Three spinless fermions in a double well, in one dimension

Three spinless fermions (ħ = m = 1) move in the continuum on the whole line, in the potential v(x) = −7 exp(−(x + 1.5)²) − 7 exp(−(x − 1.5)²). They have the softened dipolar repulsion w(r) = 0.5/(r² + 1)^(3/2). E is the lowest level, and E′ the second level.

Bounds, including those on v, orbital energies and Onsager's cost, are rounded outwards (lower ones down, upper ones up). Gaps come from the printed numbers.

Cutting the line at ±9 with Neumann conditions can only lower E, and v ≥ −0.001 outside. With one, two or three particles out there, their repulsion dropped and the rest bounded as below, the energy is at least −10.633 − 0.001 = −10.634, −5.337 − 2 × 0.001 = −5.339 or −3 × 0.001 = −0.003. So a lower bound for |x| < 9 holds on the whole line, up to −10.634.

Inside the cuts, orbitals 1 to 5 have energies of at least −5.337, −5.317, −2.585, −2.294, −0.739. Dropping w gives E ≥ −5.337 − 5.317 − 2.585 = −13.239.

Onsager: w is positive definite, so the three particles with countercharges 1.1 and 1.1 at −1.5 and 1.5 have energy ≥ 0, self-terms included. In place of their repulsion, v gains 1.1w(|x + 1.5|) + 1.1w(|x − 1.5|), at a cost of ½(3 + 1.1² + 1.1²)w(0) + 1.21w(3) ≤ 1.375. The new levels inside the cuts give E ≥ −4.862 − 4.838 − 2.267 − 1.375 = −13.342, worse than dropping w.

A preliminary trial state gives E ≤ −12.98. Bazley's inequality w ≥ P[P(w + c)⁻¹P]⁻¹P − c holds for any projection P and shift c > 0. If P keeps the orbital products with energy under the cutoff −12.98 + 3c, all others stay at or above −12.98, and a finite matrix gives the bound. Projected singly, the pairs in the orbitals (1,2,3), even or odd under exchange, would trade means for harmonic means:
pair | number | ⟨w⟩ | 1/⟨1/(w + 0.7)⟩ − 0.7
(1,2) odd | 1 | 0.195 − 0.176 ≈ 0.019 | 0.019
(1,3) odd | 1 | 0.149 − 0.035 ≈ 0.114 | 0.099
(2,3) odd | 1 | 0.149 − 0.029 ≈ 0.120 | 0.105
First order is about −13.239 + 0.019 + 0.114 + 0.120 ≈ −12.986. The cutoff −10.88 keeps three states and gives −12.997. The best trial state's main configurations in the first eight orbitals have these uncertified weights.
orbitals | energy | in that matrix's lowest state | in the best trial state
(1,2,3) | −5.337 − 5.317 − 2.585 = −13.239 | 1.0000 | 0.9995
all others | – | under 0.0005 | 0.0005

Rayleigh–Ritz with walls at ±9 gives upper bounds, and gaps are relative to w's effect, 0.253.
c | cutoff | Neumann states | lower | upper | gap | time
0.7 | −10.88 | 3 | −12.997 | −12.983 | 5.5% | 30 ms
1.5 | −8.48 | 17 | −12.9892 | −12.9844 | 1.9% | 40 ms
2 | −6.98 | 47 | −12.9872 | −12.9852 | 0.79% | 50 ms
3 | −3.98 | 155 | −12.98614 | −12.98543 | 0.28% | 80 ms
5 | 2.02 | 757 | −12.98571 | −12.98558 | 0.051% | 0.37 s
At the fixed cutoff −3.98, c = 0.15 gives −12.99194, c = 1.5 gives −12.98674, c = 3 gives −12.98614 and c = 3.3 gives only the omitted states' −3.98 − 3 × 3.3 = −13.88. Altogether −12.98571 ≤ E ≤ −12.98558.

The same method encloses the other states.
state | bound without w (inside the cuts) | main orbitals and weight | lower | upper | minus E
second level | −12.948 | (1,2,4), over 99% | −12.68973 | −12.68958 | [0.29585, 0.29613]
third level | −11.393 | (1,2,5), over 99% | −11.170257 | −11.170180 | [1.815323, 1.815530]

Other repulsions give:
w | E | E′ − E
0.05/(r² + 1)^(3/2) | [−13.21155, −13.21153] | [0.29175, 0.29179]
0.125/(r² + 1)^(3/2) | [−13.17368, −13.17362] | [0.29242, 0.29255]
0.25/(r² + 1)^(3/2) | [−13.11084, −13.11064] | [0.29345, 0.29388]
0.75/(r² + 1)^(3/2) | [−12.8627, −12.8612] | [0.2965, 0.2998]